Kerr modes with hopping on a graph of five sites and six bonds

The a are boson annihilation operators, with no limit on the numbers n = a†a. Enclose the lowest eigenvalue E₀ of
  (a) H = 4a₁†a₁ + 2a₂†a₂ − 4a₃†a₃ + 4a₄†a₄ + 4a₅†a₅ + 2a₁†²a₁² + 2a₂†²a₂² + 2a₃†²a₃² + 2a₄†²a₄² + a₅†²a₅² − (12a₁ + 8a₂ + 12a₄ + 8a₅ + a₂†a₁ + 6a₃†a₁ + a₃†a₂ + a₄†a₂ + 6a₄†a₃ + 3a₅†a₃ + h.c.)
  (b) H = 2a₁†a₁ + 2a₂†a₂ − 2a₃†a₃ + 2a₄†a₄ + 6a₅†a₅ + 3a₁†²a₁² + a₂†²a₂² + a₃†²a₃² + 3a₄†²a₄² + a₅†²a₅² − (6a₁ + 8a₂ + 8a₃ + 6a₄ + 3a₅ + 4a₂†a₁ + 3a₃†a₁ + 3a₃†a₂ + 4a₄†a₂ + 3a₄†a₃ + 4a₅†a₃ + h.c.)
  (c) H = −8a₁†a₁ − 2a₃†a₃ − 8a₄†a₄ − 8a₅†a₅ + 3a₁†²a₁² + a₂†²a₂² + a₃†²a₃² + 3a₄†²a₄² + 3a₅†²a₅² − (6a₃ + 6a₅ + 2a₂†a₁ + 2a₃†a₁ + 6a₃†a₂ + 2a₄†a₂ + 2a₄†a₃ + 2a₅†a₃ + h.c.)

Bounds are rounded outwards (lower ones down, upper ones up). Percentages come from the rounded numbers as printed.

(a) With |A|² = A†A, put each term that changes the n's into a square:
  |a₁ − a₂|² = a₁†a₁ + a₂†a₂ − (a₂†a₁ + h.c.)
  (1/2)|4a₁ − 3a₃|² = 8a₁†a₁ + (9/2)a₃†a₃ − (6a₃†a₁ + h.c.)
  (1/6)|3a₂ − 2a₃|² = (3/2)a₂†a₂ + (2/3)a₃†a₃ − (a₃†a₂ + h.c.)
  |a₂ − a₄|² = a₂†a₂ + a₄†a₄ − (a₄†a₂ + h.c.)
  (1/2)|3a₃ − 4a₄|² = (9/2)a₃†a₃ + 8a₄†a₄ − (6a₄†a₃ + h.c.)
  (1/4)|3a₃ − 4a₅|² = (9/4)a₃†a₃ + 4a₅†a₅ − (3a₅†a₃ + h.c.)
  6|−2 + a₁|² = 24 + 6a₁†a₁ − (12a₁ + h.c.)
  (4/3)|−3 + 2a₂|² = 12 + (16/3)a₂†a₂ − (8a₂ + h.c.)
  6|−2 + a₄|² = 24 + 6a₄†a₄ − (12a₄ + h.c.)
  4|−2 + a₅|² = 16 + 4a₅†a₅ − (8a₅ + h.c.)
Since a†²a² = n(n − 1), what is left is −76 and a function of each whole number n:
  2n₁(n₁ − 1) − 11n₁ ≥ −21, at n₁ = 3
  2n₂(n₂ − 1) − (41/6)n₂ ≥ −29/3, at n₂ = 2
  2n₃(n₃ − 1) − (191/12)n₃ ≥ −119/3, at n₃ = 4
  2n₄(n₄ − 1) − 11n₄ ≥ −21, at n₄ = 3
  n₅(n₅ − 1) − 4n₅ ≥ −6, at n₅ = 2
The squares are nonnegative, so adding all this gives E₀ ≥ −520/3 ≥ −173.3334.

For an upper bound, take coherent states with α = (1.6, 1.4, 2, 1.6, 1.6), which replace each a and a† by its α. Then ⟨H⟩ = 4·2.56 + 2·1.96 − 4·4 + 4·2.56 + 4·2.56 + 2·6.5536 + 2·3.8416 + 2·16 + 2·6.5536 + 6.5536 − 24·1.6 − 16·1.4 − 24·1.6 − 16·1.6 − 2·2.24 − 12·3.2 − 2·2.8 − 2·2.24 − 12·3.2 − 6·3.2 = −144.2688.

Hence −173.3334 ≤ E₀ ≤ −144.2688, a gap of 20% of the trial energy's depth below the vacuum (at 0).

(b) Take
  (2/3)|3a₁ − 2a₂|² = 6a₁†a₁ + (8/3)a₂†a₂ − (4a₂†a₁ + h.c.)
  (1/2)|3a₁ − 2a₃|² = (9/2)a₁†a₁ + 2a₃†a₃ − (3a₃†a₁ + h.c.)
  3|a₂ − a₃|² = 3a₂†a₂ + 3a₃†a₃ − (3a₃†a₂ + h.c.)
  (2/3)|2a₂ − 3a₄|² = (8/3)a₂†a₂ + 6a₄†a₄ − (4a₄†a₂ + h.c.)
  (1/2)|2a₃ − 3a₄|² = 2a₃†a₃ + (9/2)a₄†a₄ − (3a₄†a₃ + h.c.)
  2|a₃ − 2a₅|² = 2a₃†a₃ + 8a₅†a₅ − (4a₅†a₃ + h.c.)
  |−3 + 2a₁|² = 9 + 4a₁†a₁ − (6a₁ + h.c.)
  (4/5)|−5 + 2a₂|² = 20 + (16/5)a₂†a₂ − (8a₂ + h.c.)
  (8/3)|−3 + a₃|² = 24 + (8/3)a₃†a₃ − (8a₃ + h.c.)
  |−3 + 2a₄|² = 9 + 4a₄†a₄ − (6a₄ + h.c.)
  (1/2)|−3 + 2a₅|² = 9/2 + 2a₅†a₅ − (3a₅ + h.c.)
What is left is −133/2 and
  3n₁(n₁ − 1) − (25/2)n₁ ≥ −39/2, at n₁ = 3
  n₂(n₂ − 1) − (143/15)n₂ ≥ −83/3, at n₂ = 5
  n₃(n₃ − 1) − (41/3)n₃ ≥ −161/3, at n₃ = 7
  3n₄(n₄ − 1) − (25/2)n₄ ≥ −39/2, at n₄ = 3
  n₅(n₅ − 1) − 4n₅ ≥ −6, at n₅ = 2
So E₀ ≥ −1157/6 ≥ −192.8334.

For an upper bound, take coherent states with α = (1.4, 2.2, 2.6, 1.4, 1.4). Then ⟨H⟩ = 2·1.96 + 2·4.84 − 2·6.76 + 2·1.96 + 6·1.96 + 3·3.8416 + 23.4256 + 45.6976 + 3·3.8416 + 3.8416 − 12·1.4 − 16·2.2 − 16·2.6 − 12·1.4 − 6·1.4 − 8·3.08 − 6·3.64 − 6·5.72 − 8·3.08 − 6·3.64 − 8·3.64 = −163.4256.

Hence −192.8334 ≤ E₀ ≤ −163.4256, a gap of 18% of the trial energy's depth below the vacuum (at 0).

(c) Take
  (1/3)|3a₁ − 2a₂|² = 3a₁†a₁ + (4/3)a₂†a₂ − (2a₂†a₁ + h.c.)
  (1/3)|3a₁ − 2a₃|² = 3a₁†a₁ + (4/3)a₃†a₃ − (2a₃†a₁ + h.c.)
  (3/10)|5a₂ − 4a₃|² = (15/2)a₂†a₂ + (24/5)a₃†a₃ − (6a₃†a₂ + h.c.)
  (1/3)|2a₂ − 3a₄|² = (4/3)a₂†a₂ + 3a₄†a₄ − (2a₄†a₂ + h.c.)
  (1/3)|2a₃ − 3a₄|² = (4/3)a₃†a₃ + 3a₄†a₄ − (2a₄†a₃ + h.c.)
  (1/3)|2a₃ − 3a₅|² = (4/3)a₃†a₃ + 3a₅†a₅ − (2a₅†a₃ + h.c.)
  2|−3 + a₃|² = 18 + 2a₃†a₃ − (6a₃ + h.c.)
  3|−2 + a₅|² = 12 + 3a₅†a₅ − (6a₅ + h.c.)
What is left is −30 and
  3n₁(n₁ − 1) − 14n₁ ≥ −24, at n₁ = 3
  n₂(n₂ − 1) − (61/6)n₂ ≥ −31, at n₂ = 6
  n₃(n₃ − 1) − (64/5)n₃ ≥ −238/5, at n₃ = 7
  3n₄(n₄ − 1) − 14n₄ ≥ −24, at n₄ = 3
  3n₅(n₅ − 1) − 14n₅ ≥ −24, at n₅ = 3
So E₀ ≥ −903/5 = −180.6.

For an upper bound, take coherent states with α = (1.5, 2, 2.5, 1.5, 1.5). Then ⟨H⟩ = −8·2.25 − 2·6.25 − 8·2.25 − 8·2.25 + 3·5.0625 + 16 + 39.0625 + 3·5.0625 + 3·5.0625 − 12·2.5 − 12·1.5 − 4·3 − 4·3.75 − 12·5 − 4·3 − 4·3.75 − 4·3.75 = −142.875.

Hence −180.6 ≤ E₀ ≤ −142.875, a gap of 26% of the trial energy's depth below the vacuum (at 0).